Cutting a C₁₂H₁₀ non-Kekulé diradical with one square and one pentagon into fragments: lower bounds in the Hubbard model

The molecule is C₁₂H₁₀, with the SMILES [CH2]C(=C)C1=C2C=C([CH2])C(=C)C2=C1. Its 12 carbons, numbered in that order, have one π orbital each, and the 13 bonds are 1–2–3, 4–5–6–7–8, 9–10, 11–12, 2–4, 4–12, 5–11, 7–9 and 9–11. The Hamiltonian is H = −t Σ hᵢⱼ + U Σ nᵢ↑nᵢ↓, where hᵢⱼ = Σσ (c†ᵢσ cⱼσ + h.c.) hops along a bond. Here t = 1 and U = 6, so energies are in units of t.

We bound E₀, the lowest energy of this finite lattice model with 12 π electrons, using interacting pieces of at most six atoms.

Bounds are rounded outwards (lower ones down, upper ones up). Gaps and percentages come from the printed numbers.

From above, the best determinant found, with Sᶻ = 1, gives −3.857 and a Lanczos vector of spin 1 over 853,776 determinants gives E₀ ≤ −5.008, with a hopping energy of −9.05. For a lower bound, put xᵢ = nᵢ − 1 and qᵢ = xᵢ²/2. Since Σxᵢ = 0, the on-site terms equal 6Σqᵢ, and any multiple μΣxᵢ can be subtracted. If H is cut into pieces, E₀ is at least the sum of their lowest eigenvalues, each taken over all electron numbers N and spins S (Anderson's bound).

Start with the bonds. Each term is shared equally among those of the 13 pieces that contain it. Here μ = 0. Like pieces share a row.

piece | how many | N, S | energy ≥
−h₁₂ + 6q₁ + 2q₂ | 4 | 2, 0 | −0.8285
−h₂₄ + 2(q₂ + q₄) | 5 | 2, 0 | −1.2361
−h₄,₁₂ + 2q₄ + 3q₁₂ | 4 | 2, 0 | −1.1085

So E₀ ≥ −4×0.8285 − 5×1.2361 − 4×1.1085 = −13.9285. The pieces' ground states disagree: ⟨q₂⟩ is 0.073 in {1, 2} but 0.138 in {2, 4} (the symmetry-averaged trial state has 0.075). Moving a little of a term to the piece where it contributes the higher energy raises the sum.

The next table tunes the shares, then adds a free-electron piece that spans the whole graph (its minimum is −Σ|one-electron levels|), and then lets overlapping pieces trade terms Sᵢ·Sⱼ, xᵢxⱼ and longer hops that cancel in the sum. Each entry has its own tuned μ. A piece that lies inside a larger one is dropped. A linking piece is a bond that those rings miss, with its neighbours if that makes at most six.

pieces | how many | atoms in each | equal | tuned | free piece | trades | gap/hopping energy | seconds
bonds | 13 | 2 | −13.929 | −13.623 | −10.856 | −10.856 | 65% | 3.6
stars (an atom and its neighbours) | 8 | 3–4 | −7.549 | −6.123 | −6.123 | −6.087 | 12% | 6.0
connected triples | 20 | 3 | −8.979 | −7.978 | −7.901 | −7.810 | 31% | 12
squares and pentagons with linking pieces | 5 | 4–6 | −7.130 | −6.045 | −6.045 | −5.887 | 9.7% | 12
connected sets of four | 31 | 4 | −8.690 | −6.011 | −6.011 | −5.759 | 8.3% | 54
bonds with all their neighbours | 7 | 5–6 | −6.896 | −5.500 | −5.500 | −5.314 | 3.4% | 56

For the bonds with all their neighbours, the three steps remove 74%, 0% and 10% of the equal shares' gap. The connected sets of four end above the squares and pentagons with linking pieces, although the latter have up to six atoms.

Here is a whole certificate on the bonds with all their neighbours, with the shares from the column “tuned” rounded. Here μ = 0. One piece is left with no terms. A piece's slack is its mean in the trial state less its bound.

piece | copies | N, S | energy ≥ | slack
−(h₁₂ + h₂₃) − 0.85h₂₄ − 0.15h₄₅ − 0.2h₄,₁₂ + 6(q₁ + q₃) + 6.05q₂ + 2.5q₄ + 0.05q₁₂ | 1 | 6, 0 | −1.334 | 0.066
−0.15h₂₄ − 0.35h₄₅ − 0.4h₄,₁₂ − 0.2(h₅₆ + h₁₁,₁₂) − 0.25h₅,₁₁ − 0.05q₂ + 2.4q₄ + 2q₅ + 0.1q₆ + 0.45q₁₁ + 2.1q₁₂ | 1 | 6, 0 | −0.651 | 0.082
−0.5h₄₅ − 0.4h₄,₁₂ − 0.35h₅₆ − 0.65h₅,₁₁ − 0.3h₉,₁₁ − 0.7h₁₁,₁₂ + 1.1q₄ + 3.85q₅ + 0.25q₆ − 0.15q₉ + 4.25q₁₁ + 3.8q₁₂ | 1 | 5, 1/2 or 7, 1/2 | −1.202 | 0.149
−0.45h₅₆ − 0.85h₆₇ − 0.75h₇₈ − 0.35h₇₉ + 0.15q₅ + 5.5q₆ + 4.25q₇ + 4.6q₈ − 0.05q₉ | 1 | 5, 1/2 | −1.066 | 0.104
−0.1(h₅,₁₁ + h₁₁,₁₂) − 0.25h₇₉ − 0.55h₉,₁₀ − 0.4h₉,₁₁ + 0.05(q₇ + q₁₂) + 3.2(q₉ + q₁₀) + 1.4q₁₁ | 1 | 6, 0 | −0.602 | 0.056
−0.15h₆₇ − 0.25h₇₈ − 0.4h₇₉ − 0.45h₉,₁₀ − 0.3h₉,₁₁ + 0.15q₆ + 1.7q₇ + 1.4q₈ + 3q₉ + 2.8q₁₀ − 0.1q₁₁ | 1 | 6, 0 | −0.671 | 0.059

So E₀ ≥ −1.334 − 0.651 − 1.202 − 1.066 − 0.602 − 0.671 = −5.526. The slacks add up to 0.516, which is this certificate's gap up to rounding, and 29% of that lies in the piece on {4, 5, 6, 9, 11, 12}. The best entry in the table of all the cuts gives −5.314 ≤ E₀ ≤ −5.008.